An exciton in a spherical nanocrystal with an ionized donor

An electron (1) and a hole (2) have the mass ratio m₂/m₁ = 1.5. In excitonic units, without image forces, H = −0.3∇₁² − 0.2∇₂² − 2/r₁ + 2/r₂ − 1/r₁₂, in the continuum ball r < 1.5, with ψ = 0 at its wall. Enclose E, the lowest L = 0 level.

Bounds are rounded outwards (lower ones, floors and orbital energies down, and upper ones and Ritz values up). Gaps and differences come from the printed numbers.

With T₁ and T₂ the kinetic terms, 0.3T₁ + 0.3T₂ − 1/r₁₂ is hydrogen-like with 1/μ = 0.3, so it's at least −μ/2 ≥ −1.667. The rest, with 0.7T₁ and 0.7T₂, has independent particles. Their orbitals, bounded by local energies and named as in hydrogen, put floors under the first levels. The last column is an estimate from above, from the largest basis below.
level | orbitals | their energies | floor | Ritz value
1 | 1s 1s | −4.761, 3.165 | −3.263 | −0.987
2 | 1s 2s | −4.761, 5.939 | −0.489 | 2.301
3 | 2s 1s | −0.547, 3.165 | 0.951 | 2.621
4 | 2p 2p | −0.863, 3.523 | 0.993 | 3.614
5 | 1s 3s | −4.761, 9.670 | 3.242 | 5.947
Given a floor ρ under level 2, Temple's inequality is E ≥ ⟨H⟩ − variance/(ρ − ⟨H⟩) for ⟨H⟩ < ρ. Lehmann's method optimizes it, and can use any later floor that exceeds the previous level's Ritz value, as at level 2.

Let x₁, x₂ and x₁₂ be the distances in units of the radius. Trial functions are (1 − x₁)(1 − x₂) times a polynomial Q in them.
Q = 1 has, in the unit ball, ⟨−½∇₁²⟩ = 5, ⟨−½∇₂²⟩ = 5, ⟨1/x₁⟩ = 5/2, ⟨1/x₂⟩ = 5/2 and ⟨1/x₁₂⟩ = 25/14. In H these count 4/15, 8/45, −4/3, 4/3 and −2/3 times. So ⟨H⟩ ≈ 1.3333 + 0.8889 − 3.3333 + 3.3333 − 1.1905, and E ≤ 1.032. That is above the floor −0.489, so Temple's bound is void.
Q = −2 + 3x₁ − 2x₂ has ⟨−½∇₁²⟩ = 131/19, ⟨−½∇₂²⟩ = 111/19, ⟨1/x₁⟩ = 131/38, ⟨1/x₂⟩ = 2 and ⟨1/x₁₂⟩ = 239/132. So ⟨H⟩ ≈ 1.8386 + 1.0386 − 4.5965 + 2.6667 − 1.2071, and E ≤ −0.259. That is above the floor −0.489, so Temple's bound is void.
Q = −3 + 10x₁ − 7x₂ + x₁₂ − 9x₁² + 6x₁x₂ + x₂² + x₁x₁₂ + x₂x₁₂ − x₁₂² has ⟨−½∇₁²⟩ = 745633/62196, ⟨−½∇₂²⟩ = 185507/31098, ⟨1/x₁⟩ = 640661/134758, ⟨1/x₂⟩ = 523985/269516 and ⟨1/x₁₂⟩ = 400463/202137. So ⟨H⟩ ≈ 3.1969 + 1.0605 − 6.3389 + 2.5922 − 1.3208, and E ≤ −0.810. With variance 5.231, Temple subtracts 5.231/0.3211: E ≥ −17.2, which is weaker than level 1's floor.

All Q up to a given degree, with gaps relative to ⟨1/r₁₂⟩ ≈ 1.32:
degree | functions | level whose floor is used | Lehmann lower | Ritz upper | relative gap | seconds, given the integrals
0 | 1 | – | no bound | 1.032 | – | 0.003
1 | 4 | – | no bound | −0.291 | – | 0.003
2 | 10 | 2 | −15 | −0.82 | 11 | 0.006
3 | 20 | 2 | −3.3 | −0.963 | 1.8 | 0.007
4 | 35 | 2 | −1.26 | −0.9850 | 0.21 | 0.008
5 | 56 | 2 | −1.013 | −0.98732 | 0.019 | 0.01
7 | 120 | 2 | −0.98768 | −0.987496 | 1.4e-4 | 0.02
9 | 220 | 2 | −0.987515 | −0.987496 | 1.4e-5 | 0.04
The first of these printed bounds to beat the floor −3.263 is at degree 4.

At degree 5, keeping only some powers of x₁₂, with the best Ritz value standing for E:
powers | functions | Lehmann | Ritz | E − Lehmann | Ritz − E
0 only | 21 | −1.83 | −0.940 | 0.84 | 0.047
0, 2, 4 | 34 | −1.61 | −0.977 | 0.62 | 0.010
0, 1 | 36 | −1.24 | −0.9826 | 0.25 | 0.0049

The best function's kinetic energies are 3.552 and 1.063, and the central charge contributes −6.816 and 2.537 (uncertified). As the radius varies:
radius | lower | upper
0.9 | 2.25825 | 2.25826
1.2 | 0.02844 | 0.02846
1.5 | −0.98752 | −0.98749
So E changes sign between 1.2 and 1.5.